Pairing of 15 active spin-½ atoms in shells of a circular trap: quasi-spin bounds

Above two frozen levels, the model keeps five levels at ε = 0, 1, 2, 3, 4 (in model units), with room for 3, 4, 5, 6, 7 time-reversed pairs. Of the 15 spin-½ atoms, one in level 3 stays unpaired (seniority 1), and its fixed energy 2 is left out. With p_j pairs in level j, and S₊ = Σ S_j₊ creating a pair in any state,
H = 2 p₂ + 4 p₃ + 6 p₄ + 8 p₅ − G S₊S₋, G = 0.15.
Bound the lowest energy E in this sector.

Bounds are rounded outwards (lower ones down, upper ones up), and the terms that go into them to the safe side. Gaps come from the printed numbers, unless stated otherwise.

Blocking leaves Ω = 3, 4, 4, 6, 7 places for 7 pairs. The levels are quasi-spins 3/2, 2, 2, 3, 7/2, with S_j₊S_j₋ = p_j(Ω_j − p_j + 1). The Fermi sea p = (3, 4, 0, 0, 0) gives E ≤ 8 − 0.15·(3·1 + 4·1) = 6.95. The total quasi-spin is ≤ 12, so its Casimir gives S₊S₋ ≤ 7·18 = 126 and E ≥ 8 − 0.15·126 = −10.9. The state φ that attains 126 fills each level to 7/24, and has energy (7/24)·116 − 18.9 ≤ 14.934.

Pair vibrations (RPA). Close the lowest two levels, with seven pairs and energy 8. Let b = S_j₋/√Ω_j above and S_j₊/√Ω_j below. Then b†b is at most the number of excitations and [b, b†] ≤ 1, so Bogoliubov's sum of squares for true bosons, if stable, still bounds H from below. Give the bosons the coupling 0.08, and bound the other 0.07 of G by the Casimir. The modes solve
3/z + 4/(z − 2) + 4/(4 − z) + 6/(6 − z) + 7/(8 − z) = 1/0.08.
At z = 2.8504 the left side is at most 1.05249 + 4.70367 + 3.47948 + 1.90501 + 1.35933 < 1/0.08, so this chemical potential is stable, and the roots below that are ≤ 0.2548 and 2.8504. Their shifts from the closed levels give the zero-point energy, so E ≥ 8 − (0.2548 − 0) − (2.8504 − 2) − 0.07·126 ≥ −1.926.

Cauchy–Schwarz. With weights w = 0.18, 0.25, 0.21, 0.2, 0.16 of sum 1, S₊S₋ ≤ Σ S_j₊S_j₋/w_j, so H ≥ Σ f_j(p_j) with convex f_j:
f₁ = −(0.15/0.18) p(4 − p), increments −2.500, −0.833, 0.833
f₂ = 2 p − (0.15/0.25) p(5 − p), increments −0.400, 0.800, 2.000, 3.200
f₃ = 4 p − (0.15/0.21) p(5 − p), increments 1.143, 2.571, 4.000, 5.429
f₄ = 6 p − (0.15/0.2) p(7 − p), increments 1.500, 3.000, 4.500, 6.000, 7.500, 9.000
f₅ = 8 p − (0.15/0.16) p(8 − p), increments 1.438, 3.313, 5.188, 7.063, 8.938, 10.813, 12.688
The 7 smallest increments end at 1.438 (next: 1.500) and give p = (3, 2, 1, 0, 1), so E ≥ −2.5 + 0.4 + 1.1428 + 0 + 1.4375 ≥ 0.480.

Two-level pieces. Write H as a sum of four pieces, each with one step of the spectrum and a share of G, so that E is at least the sum of their minima. With q pairs above level k, a piece is tridiagonal in q, for two quasi-spins that Perron–Frobenius makes maximal.
k | piece | quasi-spins | q | lowest ≥
1 | 2 q − 0.015 S₊S₋ | 3/2, 21/2 | 4 to 7 | 6.8430
2 | 2 q − 0.072 S₊S₋ | 7/2, 17/2 | 0 to 7 | −2.0483
3 | 2 q − 0.0585 S₊S₋ | 11/2, 13/2 | 0 to 7 | −3.2121
4 | 2 q − 0.0045 S₊S₋ | 17/2, 7/2 | 0 to 7 | −0.3520
Piece 1 has diagonal (6.875, 8.665, 10.515, 12.425) and off-diagonal −0.015·(√255, √384, √315). Shifted by −6.8430, its pivots are 0.0320, 0.0290, 0.696, 5.5 > 0.
Piece 2 has diagonal (−0.504, −0.088, 0.616, 1.608, 2.888, 4.456, 6.312, 8.456) and off-diagonal −0.072·(√119, √384, √675, √896, √975, √864, √539). Shifted by 2.0483, its pivots are 1.54, 1.56, 1.39, 1.14, 0.851, 0.564, 0.419, 3.8 > 0.
Piece 3 has diagonal (−2.0475, −0.8665, 0.5485, 2.1975, 4.0805, 6.1975, 8.5485, 11.1335) and off-diagonal −0.0585·(√455, √864, √1155, √1280, √1215, √960, √539). Shifted by 3.2121, its pivots are 1.16, 1.01, 0.829, 0.641, 0.456, 0.289, 0.387, 9.6 > 0.
Summing all four, E ≥ 1.230.

Barta. No off-diagonal element of H is positive, so E is at least the least local energy Hψ/ψ of any ψ > 0. With the amplitude Π x_j^p_j on each placement of the 7 pairs, Hψ/ψ = Σ 2ε_j p_j − G[7 + (Σ p_j/x_j)(Σ (Ω_j − p_j) x_j)]. For x = 1, 0.72, 0.31, 0.22, 0.17, the five lowest of the 264 fillings p and the highest are
(3, 0, 4, 0, 0): 16 − 0.15·(7 + 15.9033·5.39) ≥ 2.092
(3, 4, 0, 0, 0): 8 − 0.15·(7 + 8.5556·3.75) ≥ 2.137
(0, 0, 4, 3, 0): 34 − 0.15·(7 + 26.5396·7.73) ≥ 2.177
(0, 0, 3, 4, 0): 36 − 0.15·(7 + 27.8593·7.82) ≥ 2.271
(0, 0, 2, 5, 0): 38 − 0.15·(7 + 29.1789·7.91) ≥ 2.329
(0, 4, 0, 0, 3): 32 − 0.15·(7 + 23.2027·6.24) ≥ 9.232
So E ≥ 2.092.

The projected BCS state (S₁₊ + 0.53 S₂₊ + 0.23 S₃₊ + 0.13 S₄₊ + 0.086 S₅₊)⁷|blocked⟩/7! has a squared norm of about 0.110, the t⁷ coefficient of (1 + t)³ (1 + 0.2809 t)⁴ (1 + 0.0529 t)⁴ (1 + 0.0169 t)⁶ (1 + 0.007396 t)⁷. It has ⟨p⟩ ≈ 2.64, 2.63, 0.942, 0.512, 0.271 and, from unrounded values, Σ 2ε_j⟨p_j⟩ ≤ 14.27424 and ⟨S₊S₋⟩ ≥ 67.01469, so E ≤ 14.27424 − 0.15·67.01469 ≤ 4.2221. Barta's least and greatest local energies Hψ/ψ for a converged ψ > 0 (264 components, 20 ms) give 4.1779 ≤ E ≤ 4.1780, with ⟨p⟩ ≈ 2.66, 2.68, 0.907, 0.485, 0.273. That upper bound is a gain of 2.772 on the sea, of which this projected state misses 1.6%.

The column G = 0.15 gives the gap from each lower bound above to 4.1780, as a share of that gain. The other two use their own gains, and retuned, unrounded bounds.
method | G = 0.0375 | G = 0.15 | G = 0.6 | time
Casimir | 9075% | 544% | 48% | <1 ms
bosons | 4.0% | 220% | 29% | 0.1 s
Cauchy–Schwarz | 679% | 133% | 29% | 40 ms
two-level pieces | 213% | 106% | 3.4% | 70 ms
Barta | 451% | 75% | 2.0% | 40 ms